Replacing an exponential by a rational function for a Yukawa well in three dimensions

(a) A particle in three dimensions has H = −∇² + V with V = −4/r − 12e^(−r)/r (ħ²/2m = 1). E₀ is its lowest energy with angular momentum ℓ = 1. Enclose E₀ using only rational arithmetic for the lower bound.
(b) As in (a), with ℓ = 2.

Bounds are rounded outwards (lower ones down, upper ones up). Gaps and percentages come from the rounded numbers as printed.

(a) Writing ψ = rYf(r), with Y a spherical harmonic, makes f a radial function in 5 dimensions, with ∇²f = f″ + 4f′/r and weight r⁴.

For real W(r), integrating ‖f′ + Wf‖² by parts gives H = A†A + U, with A = d/dr + W and U = V + div W − W², where div W = W′ + 4W/r (it is enough to treat f that vanish near r = 0). As A†A ≥ 0, E₀ ≥ inf U, and a number lies under U if the difference can be written with no negative term. Cutting the series of e^r makes the well deeper, so V may be replaced by a rational function under it.

With V ≥ −4/r − 12/(r + r²) and W = (11r + 17)/(4(r + 1)),
  div W − W² = −(121r³ + 198r² − 135r − 272)/(16r(r + 1)²)
  r(r + 1)²(U + 44/5) = 99r³/80 + 49r²/40 − 221r/80 + 1 = (r − 2/3)²(99r/80 + 15/8) + (r − 13/32)² + 5/3072 ≥ 0
so E₀ ≥ −44/5 = −8.8.

With V ≥ −4/r − 12/(r + r² + r³/2) and W = (27r + 43)/(10(r + 1)),
  div W − W² = −(729r³ + 1242r² − 791r − 1720)/(100r(r + 1)²)
  r(r + 1)²(r² + 2r + 2)(U + 91/12) = 22r⁵/75 − 2r⁴/3 + 418r³/75 + 42r²/25 − 496r/75 + 12/5 = (r − 1/2)²[(22/75)r(r − 7/11)² + 8263r/1650 + 49/10] + 2(r − 3/4)² + r/200 + 1/20 ≥ 0
so E₀ ≥ −91/12 > −7.584.

Upper bound. With the true V, f = e^(−ar) has ⟨H⟩ = a² − 2a − 6a(2a/(2a + 1))⁴, least near a = 3.66. For a = 11/3, E₀ ≤ 121/9 − 22/3 − 22(22/25)⁴ < −7.082.

So −7.584 ≤ E₀ ≤ −7.082, a gap of 3.7% of the kinetic energy (13.4). Numerically (uncertified) E₀ ≈ −7.0972. On the same scale the lower bounds −8.800 and −7.584 miss it by 13% and 3.6%, and the upper by 0.11%.

(b) Writing ψ = r²Yf(r), with Y a spherical harmonic, makes f a radial function in 7 dimensions, with ∇²f = f″ + 6f′/r and weight r⁶.

For real W(r), integrating ‖f′ + Wf‖² by parts gives H = A†A + U, with A = d/dr + W and U = V + div W − W², where div W = W′ + 6W/r (it is enough to treat f that vanish near r = 0).

With V ≥ −4/r − 12/(r + r²) and W = (4r + 9)/(3(r + 1)),
  div W − W² = −2(8r³ − 69r − 81)/(9r(r + 1)²)
  r(r + 1)²(U + 13/6) = 7r³/18 + r²/3 − 5r/2 + 2 = (r − 1)²(7r/18 + 11/18) + (1/2)(r − 5/3)² ≥ 0
so E₀ ≥ −13/6 > −2.167.

With V ≥ −4/r − 12/(r + r² + r³/2) and W = (4r + 13)/(4(r + 1)),
  div W − W² = −(16r³ + 8r² − 203r − 312)/(16r(r + 1)²)
  r(r + 1)²(r² + 2r + 2)(U + 51/40) = 11r⁵/40 − 7r⁴/5 + 209r³/80 − 19r²/40 − 203r/40 + 7 = (r − 2)²[(11/40)r(r − 6/11)² + 203r/880 + 7/4] + 9r²/40 + 27r/40 ≥ 0
so E₀ ≥ −51/40 = −1.275.

Upper bound. With the true V, f = e^(−ar) has ⟨H⟩ = a² − 4a/3 − 4a(2a/(2a + 1))⁶, least near a = 1.64. For a = 3/2, E₀ ≤ 9/4 − 2 − 6(3/4)⁶ = −1675/2048 < −0.817.

So −1.275 ≤ E₀ ≤ −0.817, a gap of 17% of the kinetic energy (2.67). Numerically (uncertified) E₀ ≈ −0.8714. On the same scale the lower bounds −2.167 and −1.275 miss it by 49% and 15%, and the upper by 2.0%.